Extended Bose–Hubbard model on the kagome lattice at fixed chemical potential: moment bootstrap

Each site of the infinite kagome lattice (corner-sharing triangles) holds any number of bosons, n = b†b. A site has 4 neighbours.
H = −Σ_⟨ij⟩ (b_i†b_j + h.c.) + 3 Σ_⟨ij⟩ n_i n_j + 8 Σ n_i(n_i − 1) − 10 Σ n_i.
Bound e, the lowest energy per site over all particle numbers.

Bounds and proved ranges are rounded outwards (lower ends down, upper ends up). Gaps come from the rounded bounds.

For a first lower bound, dropping (b_i − b_j)†(b_i − b_j) ≥ 0 and n_i n_j ≥ 0 from every bond leaves 8n(n − 1) − 14n on each site. For n = 0, 1, 2, … this convex function starts 0, −14, −12, 6, so e ≥ −14.

Trial states give the upper bounds −5.32 from a mean-field product with ⟨n⟩ = 0.73 and |⟨b⟩| = 0.66; −5.54 from a product of clusters of 3 sites.

The bootstrap works with the moments of a large periodic lattice's ground state, which stays a ground state when averaged over the space group, complex conjugation and the global phase. Let 1 be a neighbour of site 0, and average over the choices. Then
e = −10⟨n⟩ + 8⟨b†²b²⟩ − 4⟨b₀†b₁⟩ + 6⟨n₀n₁⟩.
Minimizing this under constraints that the ground state obeys gives a lower bound. For any operators O, the matrix ⟨O†O′⟩ is positive (positivity), and ⟨[H, O]⟩ = 0 (stationarity). As no O can lower the energy, the matrix G(O, O′) = ½⟨O†[H, O′] + O′†[H, O]⟩ is positive too (stability). For example,
G(b, b) = 10⟨n⟩ − 16⟨b†²b²⟩ + 4⟨b₀†b₁⟩ − 12⟨n₀n₁⟩
G(b†, b†) = −10 + 34⟨n⟩ + 16⟨b†²b²⟩ − 4⟨b₀†b₁⟩ + 12⟨n₀n₁⟩
G(n, n) = 4⟨b₀†b₁⟩
G(b², b²) = 4⟨b†²b²⟩ − 32⟨b†³b³⟩ + 8⟨b₀†²b₀b₁⟩ − 24⟨b₀†²b₁†b₀²b₁⟩
G(b†b², b†b²) = −6⟨b†²b²⟩ − 38⟨b†³b³⟩ − 16⟨b†⁴b⁴⟩ + 8⟨b₀†²b₀b₁⟩ − 12⟨b₀†²b₁†b₀²b₁⟩ + 4⟨b₀†³b₀²b₁⟩ − 12⟨b₀†³b₁†b₀³b₁⟩
G(b†², b†²) = −8 + 224⟨n⟩ + 188⟨b†²b²⟩ + 32⟨b†³b³⟩ − 16⟨b₀†b₁⟩ + 96⟨n₀n₁⟩ − 8⟨b₀†²b₀b₁⟩ + 24⟨b₀†²b₁†b₀²b₁⟩
G(b, b†b²) = −6⟨b†²b²⟩ − 16⟨b†³b³⟩ + 4⟨b₀†²b₀b₁⟩ − 12⟨b₀†²b₁†b₀²b₁⟩

The first rung is positivity for the operators 1, b₀², b₀³, and b, b† and n on site 0 and its 4 neighbours. Later rungs add stationarity and stability, which grow with the moments in use, and these groups of operators with their adjoints (not counting any that the first rung has):
hops (8 operators): b_i†b_j, n_j on bonds at site 0
far (44 operators): b within three steps
two-step (28 operators): b_i†b_k for two-step paths that contain site 0, other than the hops
cubics (42 operators): b_i, n_i b_i, n_i b_j, b_i†b_j² on the hops' bonds
pairs (17 operators): b_i², b_i b_j there
quartics (25 operators): b_i†²b_i², b_i†²b_i b_j, n_i n_j there
integers: ⟨O†(n₀ − m)(n₀ − m − 1)O′⟩ is positive, for m = 0…3 and O of degree 2 or less
Each dual certificate is checked in interval arithmetic. Its residual is controlled by a priori bounds ⟨b†ᵏbᵏ⟩ ≤ 1.9, 1.7, 0.81, 0.46, … for k = 1, 2, …, which follow from G(bᵏ, bᵏ) ≥ 0.

Each row keeps the earlier constraints. Where there was a choice, the first column shows the gap that each candidate would leave, and the best was taken. Gaps to −5.54 are relative to the size of the best trial state's hopping energy, which is 1.83.
gap if added | added | moments | largest matrix | e ≥ | gap | seconds (other candidates excluded)
– | first rung | 9 | 6 | −8.03 | 136% | 0.03
– | stationarity and stability | 26 | 6 | −8.03 | 136% | 0.03
hops 61%, far 136%, two-step 90%, cubics 50%, pairs 136%, quartics 136%, integers 120% | cubics | 72 | 26 | −6.45 | 50% | 0.07
hops 40%, far 46%, two-step 43%, pairs 46%, quartics 42%, integers 50% | hops | 101 | 26 | −6.27 | 40% | 0.08
far 37%, two-step 37%, pairs 38%, quartics 34%, integers 38% | quartics | 503 | 39 | −6.16 | 34% | 0.7
far 30%, two-step 28%, pairs 32%, integers 32% | two-step | 608 | 67 | −6.05 | 28% | 0.9
far 26%, pairs 26%, integers 26% | integers | 618 | 67 | −6.01 | 26% | 1
far 24%, pairs 26% | far | 1363 | 67 | −5.98 | 24% | 6
– | pairs | 1365 | 67 | −5.97 | 23% | 6
The last rung has 91 stationarity equations. Its gap is 37% without stability, 31% without quartics, 30% without hops, 27% without cubics, 27% without two-step, 26% without far, 25% without integers, 24% without stationarity and 24% without pairs.

Some optimal moments of the first and last rungs follow. They are uncertified, and quantities at an optimum use their unrounded values. Extremizing a moment on the last rung, with the energy held below the best trial state's, proves a range for it. A dash marks a first-rung moment that isn't in e, or a range that wasn't calculated.
moment | first rung | last rung | proved range
⟨n⟩ | 0.94 | 0.73 | 0.58 to 0.88
⟨b†²b²⟩ | 0.00 | 0.08 | 0.01 to 0.16
⟨b₀†b₁⟩ | 0.94 | 0.50 | 0.27 to 0.59
⟨n₀n₁⟩ | 0.866 | 0.455 | –
⟨b†³b³⟩ | – | 0.003 | –
At the last optimum, G(b, b†b²)² ≤ G(b, b) G(b†b², b†b²) reads 0.267² ≤ 2.62 × 0.317. The density is strictly between 0 and 1, which excludes a Mott insulator of integer filling. In all, −5.97 ≤ e ≤ −5.54. Fitted to the last rung's moments, the operator A ≈ b₀ + 2.11n₀b₀ − 0.51 Σ_j b_j + 0.089n₀ Σ_j b_j + 0.14 Σ_j n_j b_j has ⟨A†A⟩ = 0.022 before rounding, against 0.73 for its first term alone, so its square is a nearly tight constraint.

With stationarity, stability, cubics, hops and quartics added, at other chemical potentials:
coefficient of Σ n | e ≥ | trial state's e | ⟨n⟩
−2 | −1.57 | −1.17 | 0.24 to 0.52
−6 | −3.51 | −2.99 | 0.39 to 0.71
−14 | −9.45 | −8.75 | 0.70 to 1.04
−18 | −13.22 | −12.54 | 0.84 to 1.16